Ground state of 5 logarithmic charges on the interval (0, 1) beside 2 fixed charges

5 classical unit charges move on the interval (0, 1), with the pair energy −ln|x − x′|. Each also has the energy U(x) = −(3/2) ln|x| − (3/2) ln|x − 1|, from a charge 3/2 fixed at 0 and a charge 3/2 fixed at 1. Find the lowest energy E₀, and how close small clusters come to it from below.

Bounds are rounded outwards (lower ones down, upper ones up). Gaps come from the printed bounds.

With the order fixed, every term is convex, so the energy lies above its tangent plane and a stationary point is that sector's minimum. Following Stieltjes, let y = Π(x − x_i). The force on x_i from the other mobile charges is y″/(2y′), and must equal U′ = −(3/2)/x − (3/2)/(x − 1). So (x² − x)y″ + (6x − 3)y′ vanishes at all 5 zeros of y, and is a multiple of y. The leading power fixes the factor as 50.

The operator acts as x ↦ 6x − 3, x² ↦ 14x² − 8x, x³ ↦ 24x³ − 15x², x⁴ ↦ 36x⁴ − 24x³, x⁵ ↦ 50x⁵ − 35x⁴. Matching powers from the top, each coefficient is the one before times −5/2, −12/13, −5/12, −2/11, −3/50, so y is proportional to the shifted Jacobi polynomial 286x⁵ − 715x⁴ + 660x³ − 275x² + 50x − 3, with zeros at 0.115, 0.29, 0.5, 0.71, 0.885.

The energy needs only symmetric functions. The discriminant Π(x_i − x_j)² is 2⁻⁴·3³·5⁵·11⁻⁵·13⁻⁷, while |y(0)| = 2⁻¹·3·11⁻¹·13⁻¹ and |y(1)| = 2⁻¹·3·11⁻¹·13⁻¹. So
E₀ = 5 ln 2 − 4.5 ln 3 − 2.5 ln 5 + 5.5 ln 11 + 6.5 ln 13,
which lies between 24.358980 and 24.358981.

Cluster bounds, for comparison. Averaging over all subsets of m charges, E is 20/(m(m − 1)) times the mean energy of a subset in the weaker field tU, with t = (m − 1)/4. The same equation gives a subset's minimum. The last column is the gap per pair, relative to the unit coupling.
m | t | polynomial | best positions | minimum | factor | lower bound | gap
2 | 1/4 | 20x² − 20x + 3 | 0.184, 0.816 | 1.88099 | 10 | 18.809 | 55%
3 | 1/2 | 16x³ − 24x² + 10x − 1 | 0.146, 0.5, 0.854 | 6.58490 | 10/3 | 21.949 | 24%
4 | 3/4 | 1520x⁴ − 3040x³ + 2040x² − 520x + 39 | 0.127, 0.362, 0.638, 0.873 | 14.06554 | 5/3 | 23.442 | 9.2%